Local energies for the Bose–Hubbard model on a sawtooth ring of four triangles

The bonds ⟨ij⟩ are 1–2, 1–3, 1–7, 1–8, 2–3, 3–4, 3–5, 4–5, 5–6, 5–7, 6–7, 7–8. N bosons have H = −Σ t(bᵢ†bⱼ + bⱼ†bᵢ) + Σ U nᵢ(nᵢ − 1)/2. Enclose the lowest eigenvalue E₀ for
  (a) N = 2; t = 1; U = −2
  (b) N = 2; t = 3; U = −1

Bounds are rounded outwards (lower ones down, upper ones up). Percentages come from the rounded numbers as printed.

(a) Use the symmetric wavefunction ψ of the N positions, labelled by the sites' occupations. A hop from a site with n bosons then carries a factor n. No off-diagonal element is positive, so by Perron–Frobenius some ground state is nonnegative and has every symmetry. Up to the site permutations (1 3 5 7)(2 4 6 8) and (1 3)(4 8)(5 7), the amplitudes (with their weights) are ψ₁ on 20000000 (4), ψ₂ on 11000000 (16), ψ₃ on 10100000 (8), ψ₄ on 10010000 (16), ψ₅ on 10001000 (4), ψ₆ on 02000000 (4), ψ₇ on 01010000 (8), ψ₈ on 01000100 (4). The weight w counts the configurations that share an amplitude, times N!/Π nᵢ!. H is symmetric for the squared norm Σ wψ², and ⟨H⟩ = Σ wψ(Hψ)/Σ wψ². On the amplitudes, H acts as
  (Hψ)₁ = −2ψ₁ − 4ψ₂ − 4ψ₃
  (Hψ)₂ = −ψ₁ − ψ₂ − ψ₃ − ψ₄ − ψ₆ − ψ₇
  (Hψ)₃ = −2ψ₁ − 2ψ₂ − 2ψ₄ − 2ψ₅
  (Hψ)₄ = −ψ₂ − ψ₃ − ψ₄ − ψ₅ − ψ₇ − ψ₈
  (Hψ)₅ = −4ψ₃ − 4ψ₄
  (Hψ)₆ = −4ψ₂ − 2ψ₆
  (Hψ)₇ = −2ψ₂ − 2ψ₄
  (Hψ)₈ = −4ψ₄
The row sums are −10, −6, −8, −6, −8, −6, −4, −4, so E₀ ≥ −10 (Gershgorin).

For any positive ψ, the lowest level is a weighted average of the entry-by-entry ratios Hψ/ψ, as the overlap of ψ with that nonnegative ground state shows. So the least ratio is a lower bound (Barta), while ⟨H⟩ is an upper bound. ψ = (6, 3, 5, 3, 5, 3, 2, 2) gives Hψ = (−44, −22, −34, −20, −32, −18, −12, −12), with ratios of about −7.33, −7.33, −6.8, −6.67, −6.4, −6, −6, −6. The least gives E₀ ≥ −22/3 ≥ −7.3334, and ⟨H⟩ = (−1056 − 1056 − 1360 − 960 − 640 − 216 − 192 − 96)/(144 + 144 + 200 + 144 + 100 + 36 + 32 + 16) = −41/6 ≤ −6.8333.

ψ = (12, 6, 9, 5, 8, 5, 4, 3) gives Hψ = (−84, −41, −62, −35, −56, −34, −22, −20), with ratios of about −7, −6.83, −6.89, −7, −7, −6.8, −5.5, −6.67. The least gives E₀ ≥ −7, and ⟨H⟩ = (−4032 − 3936 − 4464 − 2800 − 1792 − 680 − 704 − 240)/(576 + 576 + 648 + 400 + 256 + 100 + 128 + 36) = −2331/340 ≤ −6.8558.

Hence −7 ≤ E₀ ≤ −6.8558, a gap of 3.0% of the trial energy's depth below the best unsymmetrized configuration (at −2). Numerically (uncertified) E₀ ≈ −6.8709, so the lower bound has 90% of the slack.

(b) Now
  (Hψ)₁ = −ψ₁ − 12ψ₂ − 12ψ₃
  (Hψ)₂ = −3ψ₁ − 3ψ₂ − 3ψ₃ − 3ψ₄ − 3ψ₆ − 3ψ₇
  (Hψ)₃ = −6ψ₁ − 6ψ₂ − 6ψ₄ − 6ψ₅
  (Hψ)₄ = −3ψ₂ − 3ψ₃ − 3ψ₄ − 3ψ₅ − 3ψ₇ − 3ψ₈
  (Hψ)₅ = −12ψ₃ − 12ψ₄
  (Hψ)₆ = −12ψ₂ − ψ₆
  (Hψ)₇ = −6ψ₂ − 6ψ₄
  (Hψ)₈ = −12ψ₄
The row sums are −25, −18, −24, −18, −24, −13, −12, −12, so E₀ ≥ −25.

ψ = (5, 3, 5, 3, 5, 2, 2, 2) gives Hψ = (−101, −60, −96, −60, −96, −38, −36, −36), with ratios −20.2, −20, −19.2, −20, −19.2, −19, −18, −18. The least gives E₀ ≥ −101/5 = −20.2, and ⟨H⟩ = (−2020 − 2880 − 3840 − 2880 − 1920 − 304 − 576 − 288)/(100 + 144 + 200 + 144 + 100 + 16 + 32 + 16) = −3677/188 ≤ −19.5585.

ψ = (20, 12, 19, 12, 19, 8, 8, 8) gives Hψ = (−392, −237, −378, −234, −372, −152, −144, −144), with ratios of about −19.6, −19.75, −19.89, −19.5, −19.58, −19, −18, −18. The least gives E₀ ≥ −378/19 ≥ −19.8948, and ⟨H⟩ = (−31360 − 45504 − 57456 − 44928 − 28272 − 4864 − 9216 − 4608)/(1600 + 2304 + 2888 + 2304 + 1444 + 256 + 512 + 256) ≤ −19.5613.

Hence −19.8948 ≤ E₀ ≤ −19.5613, a gap of 1.8% of the trial energy's depth below the best unsymmetrized configuration (at −1). Numerically E₀ ≈ −19.5733, so the lower bound has 96% of the slack.